Bosons with three-body repulsion on the honeycomb lattice at filling 1/2

Each site of the infinite honeycomb lattice holds any number of bosons, n = b†b. A site has 3 neighbours.
H = −Σ_⟨ij⟩ K_ij + Σ u_i, with K_ij = b_i†b_j + h.c. and u = 2n(n − 1) + (20/3)n(n − 1)(n − 2).
Bound e, the lowest energy per site at mean density ⟨n⟩ = 1/2.

Bounds and percentage ranges are rounded outwards (lower ends down, upper ends up), and the tail's coefficients down. Gaps and other percentages come from the printed numbers.

Anderson's bound writes H as a sum of overlapping cluster Hamiltonians h, each at least its lowest level. A chemical potential handles the density: replacing u by v = u + 1.4n shifts e by 0.7. Each h conserves N = Σ n, so small N can be diagonalized (levels at or near the minimum are rounded down, to certified floors). For the tail of large N, h is bounded by a sum of one-site floors, since ±K_ij ≤ n_i + n_j.
A bond has h = −K₁₂ + (1/3)(v₁ + v₂). On |1, 1⟩, |2, 0⟩ (symmetrized) it is [14/15, −2; −2, 34/15]. For N = 0…2 the lowest levels are 0, −0.5334, −0.508. For whole n the floor is (20/9)n³ − 6n² + (146/45)n ≥ 0.7n − 37/30 on each end, so h ≥ 0.7N − 37/15, which is at least −0.3667 from N = 3 on. So e ≥ −0.7 + 3/2 × (−0.5334) ≥ −1.501.

For the star of bonds around a site, let h be 0.59u + 0.89n at the centre, plus the mean of 0.41u + 0.73n − 1.5K over its 3 neighbours. For N = 0…6 the lowest levels are 0, −0.358, −0.5129, −0.487, −0.258, 0.25, 1.134. For whole n the floor is (59/15)n³ − 10.62n² + 6.0766n ≥ 0.3n − 0.91007 on the centre and (41/45)n³ − 2.46n² + 1.2922n ≥ 0.3n − 0.56672 on each of 3 tips, so h ≥ 0.3N − 2.61023, which is at least −0.5103 from N = 7 on. The stars add up to H with u replaced by u + 1.62n, so e ≥ −0.81 − 0.5129 ≥ −1.323.

Trial states bound e from above. The best Gutzwiller product of one-site states that was found has probabilities P(0), P(1), … ≈ 0.545, 0.410, 0.045, <0.001, … with |⟨b⟩| = 0.67. From its unrounded amplitudes, on-site energy 0.188 and hopping −1.343 give e ≤ −1.155. Products of clusters of 2 sites, holding 1/3 of the bonds, give −1.167. Those of 4 sites, holding 1/2 of the bonds, give −1.175.

In the table, a cluster's bonds first have equal weights within a class, each with its share of its ends. Then each u, n and bond gets its own weight. The chemical potential is optimized for every entry. Sectors up to the listed N are certified one by one, on symmetric states, which hold the lowest level by Perron–Frobenius. A double star is a bond and every bond that touches it. A ball of radius 2 has the sites within two steps of one, and their bonds. Gaps from the reweighted bounds to −1.175 are relative to T = 1.35, the size of the hopping energy in the cluster product.
clusters | sites | N ≤ | states in the largest sector | e ≥ (equal) | e ≥ (reweighted) | gap | seconds
bonds | 2 | 24 | 13 | −1.501 | −1.501 | 24% | 0.05
stars | 4 | 6 | 23 | −1.325 | −1.323 | 11% | 0.05
double stars | 6 | 9 | 364 | −1.284 | −1.275 | 7.4% | 0.3
hexagons | 6 | 9 | 185 | −1.290 | −1.290 | 8.5% | 0.06
balls of radius 2 | 10 | 17 | 116356 | −1.261 | −1.244 | 5.1% | 140

Once averaged over the lattice's symmetries, a state has the same ⟨n⟩, ⟨u⟩ and ⟨K⟩ throughout each class, and reweighting exploits that. The optimum of the equally weighted balls of radius 2 has these uncertified averages:
part | averages | its best share of the class's u or K
α: 1 site of degree 3 | ⟨n⟩ = 0.47, ⟨u⟩ = 0.141 | 0.32
β: 3 sites of degree 3 | ⟨n⟩ = 0.51, ⟨u⟩ = 0.149 | 0.51
γ: 6 sites of degree 1 | ⟨n⟩ = 0.50, ⟨u⟩ = 0.122 | 0.17
3 bonds α–β | ⟨K⟩ = 0.87 | 0.62
6 bonds β–γ | ⟨K⟩ = 0.96 | 0.38
After reweighting, ⟨u⟩ = 0.148 on sites and ⟨K⟩ = 0.93 on bonds. Leaving the weights of n, of u or of the bonds unoptimized gives −1.251, −1.252 or −1.260. With all weights free, also making equivalent sites agree on every P(n) up to n = 4 adds nothing visible. At the reweighted optimum (−1.244) the 10-site cluster has N = 5, and P(n) ≈ 0.536, 0.428, 0.036, <0.001, … on a site of degree 3, against 0.543, 0.415, 0.042, <0.001, … in the cluster product. Thus −1.244 ≤ e ≤ −1.175, and the Gutzwiller bound is too high by 1.4% to 6.6% of T.

With the hopping scaled by s, using reweighted double stars:
s | e ≥ | Gutzwiller e ≤ | its largest |⟨b⟩|
1/4 | −0.271 | −0.223 | 0.59
1/2 | −0.587 | −0.508 | 0.64
3/4 | −0.926 | −0.824 | 0.66
5/4 | −1.631 | −1.494 | 0.68
3/2 | −1.991 | −1.838 | 0.68
2 | −2.717 | −2.537 | 0.68
As e is concave in s, the true hopping energy at s = 1 is at least (−2.717 + 1.175)/1 = −1.542 and at most (−1.175 + 0.271)/0.75 < −1.205.